Handy–Bessis bounds for a linear rotor in the potential 2 cos θ + 30 cos²θ, with M = 0

A linear rigid rotor at an angle θ to a field has H = J² + V, with V = 2 cos θ + 30 cos²θ, in units of its rotational constant. Its angular momentum about the field is M = 0, and J is not truncated. Bound the lowest level of this sector, E₀.

Bounds, including derived ones, are rounded outwards (lower ones down, upper ones up). Widths and widening factors come from the printed numbers.

Let z = cos θ, with a prime for d/dz. The lowest state has no node, so μₜ = ∫zᵗψ dz are the moments of a positive measure. For a test function h, (H − E)h = R with
  R = (z² − 1)h″ + 2zh′ + (30z² + 2z − E)h.
At E = E₀, ∫Rψ dz = 0. Taking h = zᵗ gives
  30μₜ₊₂ + 2μₜ₊₁ + [t(t + 1) − E]μₜ − t(t − 1)μₜ₋₂ = 0
With μ₀ = 1, in terms of E and μ₁,
  μ₂ = (E − 2μ₁)/30
  μ₃ = (−E − 28μ₁ + 15Eμ₁)/450
  μ₄ = (900 − 88E + 15E² + 236μ₁ − 60Eμ₁)/13500
  μ₅ = (−900 + 268E − 30E² + 45304μ₁ − 3060Eμ₁ + 225E²μ₁)/202500
  μ₆ = (−268200 + 120364E − 5760E² + 225E³ − 323408μ₁ + 27660Eμ₁ − 1350E²μ₁)/6075000

Their Hankel matrix must be positive, also when weighted by 1 − z². For instance,
  μ₂ − μ₁² = (E − 2μ₁ − 30μ₁²)/30 ≥ 0
  μ₂μ₄ − μ₃² = (60E − 6E² + E³ − 120μ₁ + 20Eμ₁ − 2E²μ₁ − 136μ₁² + 120Eμ₁² − 30E²μ₁²)/27000 ≥ 0
Where that fails, some h has R > 0, which the integral above forbids at E₀. At E = 1.4,
  h = −z² + 1.3
  h′ = −2z
  h″ = −2
  R = −30z⁴ − 2z³ + 34.4z² + 2.6z + 0.18
R is positive for −1 < z < 1, with minimum 0.13 at z ≈ −0.0378. As h > 0 too, the local energy E + R/h exceeds E, and E₀ > 1.4 (Barta).
At E = 4.5,
  h = −z⁶ − 0.3z⁵ + 3z⁴ + 0.56z³ − 3.4z² − 0.28z + 1.508
  h′ = −6z⁵ − 1.5z⁴ + 12z³ + 1.68z² − 6.8z − 0.28
  h″ = −30z⁴ − 6z³ + 36z² + 3.36z − 6.8
  R = −30z⁸ − 11z⁷ + 51.9z⁶ + 15.15z⁵ − 24.38z⁴ − 5z³ + 3.58z² + 0.356z + 0.014
R is positive for −1 < z < 1, with minimum 0.0056 at z ≈ −0.0466. Also h > 0, so E₀ > 4.5.
At E = 6,
  h = −z⁴ − 0.2z³ + 1.8z² + 0.2z − 0.7
  h′ = −4z³ − 0.6z² + 3.6z + 0.2
  h″ = −12z² − 1.2z + 3.6
  R = −30z⁶ − 8z⁵ + 39.6z⁴ + 8.4z³ − 8.6z² − z + 0.6
R is positive for −1 < z < 1, with minimum 0.030 at z ≈ 0.312. Here h changes sign at z ≈ −0.815 and 0.688. Kept only where h < 0, so that hR < 0, the test function is a trial state of energy below E, so E₀ < 6.
At E = 4.76,
  h = z⁶ + 0.3z⁵ − 2.6z⁴ − 0.5z³ + 2.9z² + 0.26z − 1.24
  h′ = 6z⁵ + 1.5z⁴ − 10.4z³ − 1.5z² + 5.8z + 0.26
  h″ = 30z⁴ + 6z³ − 31.2z² − 3z + 5.8
  R = 30z⁸ + 11z⁷ − 40.16z⁶ − 12.628z⁵ + 16.376z⁴ + 3.98z³ − 1.884z² − 0.1976z + 0.1024
R is positive for −1 < z < 1, with minimum 0.0075 at z ≈ −0.365. Here h changes sign at z ≈ 0.915, so E₀ < 4.76.
The table has the best bounds found as more moments are used, each with an exactly checked h. Diagonalization guides the search for E. The interval's width is relative to the first excitation energy in this sector, E₁ − E₀ ≈ 9.70.

moments up to | matrix size | E₀ | width | seconds
z² | 2 | [−0.1, 32.2] | 3.3 | 0.02
z⁴ | 3 | [1.6, 10.3] | 0.90 | 0.02
z⁶ | 4 | [4.0, 5.8] | 0.19 | 0.03
z⁸ | 5 | [4.53, 4.73] | 0.021 | 0.03
z¹⁰ | 6 | [4.634, 4.652] | 0.0019 | 0.03
z¹² | 7 | [4.6409, 4.6421] | 1.2×10⁻⁴ | 0.04
z¹⁴ | 8 | [4.641541, 4.641598] | 5.9×10⁻⁶ | 0.05
z¹⁶ | 9 | [4.6415657, 4.6415680] | 2.4×10⁻⁷ | 0.06

With moments up to z⁸: leaving out the matrix weighted by 1 − z² widens the interval to [4.1, 4.73], by a factor of 3.2.

Perturbation theory about the free rotor multiplies its lowest state by 1 + h₁ + h₂ + …, with
  h₁ = −z − 5z²
  h₂ = (30z + 42z² + 20z³ + 45z⁴)/6
Its partial sums, of the terms as rounded, compare with the best bounds on E₀ as follows.

order | energy term | sum | (sum − nearer bound)/(E₁ − E₀)
0 and 1 | 10 | 10.00 | 0.55
2 | −14 | −4.00 | −0.89
3 | 120/7 ≈ 17.14 | 13.14 | 0.88
4 | −694/105 ≈ −6.61 | 6.53 | 0.19
5 | −32056/2079 ≈ −15.42 | −8.89 | −1.4
6 | ≈ −0.48 | −9.37 | −1.4

Let E* be the lowest level for M = 1. With test functions (1 − z²)^(1/2) h,
  R = (z² − 1)h″ + 4zh′ + (30z² + 2z + 2 − E)h
  30μₜ₊₂ + 2μₜ₊₁ + [(t + 1)(t + 2) − E]μₜ − t(t − 1)μₜ₋₂ = 0
  μ₂ = (−2 + E − 2μ₁)/30
  μ₃ = (2 − E − 88μ₁ + 15Eμ₁)/450
  μ₄ = (1256 − 208E + 15E² + 536μ₁ − 60Eμ₁)/13500
At E = 5.4,
  h = z⁴ + 0.2z³ − 1.5z² − 0.13z + 0.86
  h′ = 4z³ + 0.6z² − 3z − 0.13
  h″ = 12z² + 1.2z − 3
  R = 30z⁶ + 8z⁵ − 20z⁴ − 3.98z³ + 3.64z² + 0.442z + 0.076
R is positive for −1 < z < 1, with minimum 0.063 at z ≈ −0.0574. Also h > 0, so E* > 5.4.
At E = 5.82,
  h = z⁶ + 0.3z⁵ − 2.8z⁴ − 0.6z³ + 3.65z² + 0.37z − 1.92
  h′ = 6z⁵ + 1.5z⁴ − 11.2z³ − 1.8z² + 7.3z + 0.37
  h″ = 30z⁴ + 6z³ − 33.6z² − 3.6z + 7.3
  R = 30z⁸ + 11z⁷ − 33.22z⁶ − 12.746z⁵ + 10.596z⁴ + 3.892z³ − 0.703z² − 0.1734z + 0.0344
R is positive for −1 < z < 1, with minimum 0.0066 at z ≈ −0.354. Here h < 0, so the local energy E + R/h is below E, and E* < 5.82.
Moments up to z¹⁶ put E* in [5.77873729, 5.77873773], and E* − E₀ in [1.13716929, 1.13717203].